The order of the low levels of F₂¹⁶⁺ at R = 1.25 bohr

Two electrons move in the continuum around fixed nuclei: F(1) and F(2) are a distance R apart, where R = 1.25. In atomic units Ĥ = h₁ + h₂ + 1/r₁₂, with h = −∇²/2 − 9/r_F(1) − 9/r_F(2). Energies omit the nuclear repulsion, 81/1.25 = 64.8. The point group is D∞h, of whose rotations about the z axis only multiples of 45° are used to sort the states. Levels are numbered 1¹Σg⁺, 2¹Σg⁺, … in each sector. How much of their order can be proved?

Bounds are rounded outwards (lower ones down, upper ones up). Gaps come from the printed numbers.

The states of h below −10.8 are counted by the eigenvalues above 1 of its Birman–Schwinger kernel. Expanding that in 1300 Sturmians, with a bound on the rest, shows that eigenvalue number 16 is at most 0.955, so there are only 15: 4×σg + 3×σu + 2×πu + πg + δg. Gaussian orbitals |i⟩ approximate those, and πu + πg + 2×σg + 2×σu more allow for correlation. Bounds on their residuals prove h ≥ Σ eᵢ|i⟩⟨i| − 10.8(1 − P), where P projects on all 23. These are the main ones used below, with their radius about the centre of charge and their e:

orbital | √⟨r²⟩ | e
1σg | 0.650 | −47.723
1σu | 0.650 | −47.705
2σg | 0.521 | −20.854
1πu | 0.760 | −17.809
1πg | 0.83 | −16.534
3σg | 1.0 | −15.947
2σu | 1.1 | −15.751

Without repulsion a configuration has its bare energy, the sum of its e. A state with an electron outside P is only known to lie above −47.723 − 10.8 = −58.523, a ceiling on every bound from these orbitals. Bazley's projection restores part of the repulsion: by Cauchy–Schwarz, 1/r₁₂ is at least the operator that is (Q r₁₂ Q)⁻¹ on a set Q of configurations and 0 elsewhere, so that replacement lowers every level. Here Q holds all 529 products, and the true Ĥ in the same space gives upper bounds (8.1 s). Each gap is relative to the level's distance below the one-electron ion at −47.721.

level | leading configuration (uncertified) | its bare energy | lower | upper | gap
1¹Σg⁺ | (1σg)² 50% | −47.723 − 47.723 = −95.446 | −94.624 | −94.616 | 0.017%
1³Σu⁺ | 1σg 1σu over 99% | −47.723 − 47.705 = −95.428 | −94.624 | −94.616 | 0.017%
1¹Σu⁺ | 1σg 1σu over 99% | −47.723 − 47.705 = −95.428 | −90.593 | −89.937 | 1.6%
2¹Σg⁺ | (1σu)² 50% | −47.705 − 47.705 = −95.410 | −90.592 | −89.937 | 1.6%
1³Σg⁺ | 1σg 2σg 99% | −47.723 − 20.854 = −68.577 | −67.141 | −67.112 | 0.15%
2³Σu⁺ | 1σu 2σg 99% | −47.705 − 20.854 = −68.559 | −67.118 | −67.089 | 0.15%
3¹Σg⁺ | 1σg 2σg 98% | −47.723 − 20.854 = −68.577 | −67.039 | −66.971 | 0.35%
2¹Σu⁺ | 1σu 2σg 98% | −47.705 − 20.854 = −68.559 | −67.028 | −66.962 | 0.34%
1³Πu | 1σg 1πu 87% | −47.723 − 17.809 = −65.532 | −64.390 | −64.359 | 0.19%
1³Πg | 1σu 1πu 86% | −47.705 − 17.809 = −65.514 | −64.369 | −64.339 | 0.18%
1¹Πu | 1σg 1πu 84% | −47.723 − 17.809 = −65.532 | −64.361 | −64.324 | 0.22%
1¹Πg | 1σu 1πu 83% | −47.705 − 17.809 = −65.514 | −64.355 | −64.319 | 0.22%
2³Σg⁺ | 1σg 3σg 58% | −47.723 − 15.947 = −63.670 | −62.932 | −62.918 | 0.092%
3¹Σu⁺ | 1σu 3σg 56% | −47.705 − 15.947 = −63.652 | −62.928 | −62.914 | 0.092%
4¹Σg⁺ | 1σg 3σg 57% | −47.723 − 15.947 = −63.670 | −62.924 | −62.910 | 0.092%
3³Σu⁺ | 1σu 3σg 57% | −47.705 − 15.947 = −63.652 | −62.922 | −62.908 | 0.092%
2³Πg | 1σg 1πg 86% | −47.723 − 16.534 = −64.257 | −62.670 | −62.585 | 0.57%
2³Πu | 1σu 1πg 86% | −47.705 − 16.534 = −64.239 | −62.657 | −62.573 | 0.57%
2¹Πg | 1σg 1πg 82% | −47.723 − 16.534 = −64.257 | −62.523 | −62.357 | 1.1%
2¹Πu | 1σu 1πg 83% | −47.705 − 16.534 = −64.239 | −62.510 | −62.344 | 1.1%
4³Σu⁺ | 1σg 2σu 40% | −47.723 − 15.751 = −63.474 | −61.833 | −61.766 | 0.48%
3³Σg⁺ | 1σu 2σu 42% | −47.705 − 15.751 = −63.456 | −61.826 | −61.759 | 0.48%

The same calculation puts every other level at −61.601 or above, so exactly 7·1 + 4·2 + 7·3 + 4·6 = 60 states lie lower, counting each level's spin and spatial degeneracy. The proved order is {1¹Σg⁺, 1³Σu⁺} < {1¹Σu⁺, 2¹Σg⁺} < {1³Σg⁺, 2³Σu⁺} < {3¹Σg⁺, 2¹Σu⁺} < {1³Πu, 1³Πg, 1¹Πu, 1¹Πg} < {2³Σg⁺, 3¹Σu⁺, 4¹Σg⁺, 3³Σu⁺} < {2³Πg, 2³Πu} < {2¹Πg, 2¹Πu} < {4³Σu⁺, 3³Σg⁺}, with chains of overlapping enclosures in braces. Within braces, 1³Πu lies below 1¹Πg. Repulsion puts 3³Σu⁺ below 2¹Πg, although 1σu 3σg starts 0.605 above 1σg 1πg.

Separate Temple–Lehmann bounds with correlated Gaussians narrow 1¹Σg⁺ to [−94.619225, −94.618901], 1³Σu⁺ to [−94.6188598, −94.6188143] and 1¹Σu⁺ to [−89.9602708, −89.9602438]. That sharpens the order to 1¹Σg⁺ < 1³Σu⁺ < {2¹Σg⁺, 1¹Σu⁺} < {1³Σg⁺, 2³Σu⁺} < {3¹Σg⁺, 2¹Σu⁺} < {1³Πu, 1³Πg, 1¹Πu, 1¹Πg} < {2³Σg⁺, 3¹Σu⁺, 4¹Σg⁺, 3³Σu⁺} < {2³Πg, 2³Πu} < {2¹Πg, 2¹Πu} < {4³Σu⁺, 3³Σg⁺}. Within braces, 1³Πu lies below 1¹Πg.

Where one configuration makes up at least half of both a triplet and a singlet of the same symmetry, the best of these enclosures test Hund's rule. The means are those of the pure configuration in each spin:

configuration | levels | ⟨r₁₂⟩ | ⟨1/r₁₂⟩ | singlet − triplet | lower level
1σg 1σu | 1³Σu⁺, 1¹Σu⁺ | 1.26, 0.243 | 0.805, 5.62 | [4.6585435, 4.6586160] | triplet
1σg 2σg | 1³Σg⁺, 3¹Σg⁺ | 0.782, 0.771 | 1.52, 1.71 | [0.073, 0.170] | triplet
1σu 2σg | 2³Σu⁺, 2¹Σu⁺ | 0.784, 0.770 | 1.52, 1.70 | [0.061, 0.156] | triplet
1σg 1πu | 1³Πu, 1¹Πu | 0.921, 0.902 | 1.41, 1.55 | [−0.002, 0.066] | undecided
1σu 1πu | 1³Πg, 1¹Πg | 0.916, 0.908 | 1.42, 1.55 | [−0.016, 0.050] | undecided
1σg 3σg | 2³Σg⁺, 4¹Σg⁺ | 1.10, 1.09 | 1.27, 1.46 | [−0.006, 0.022] | undecided
1σu 3σg | 3³Σu⁺, 3¹Σu⁺ | 1.10, 1.09 | 1.28, 1.46 | [−0.020, 0.008] | undecided
1σg 1πg | 2³Πg, 2¹Πg | 0.946, 0.934 | 1.48, 1.66 | [0.062, 0.313] | triplet
1σu 1πg | 2³Πu, 2¹Πu | 0.952, 0.928 | 1.47, 1.66 | [0.063, 0.313] | triplet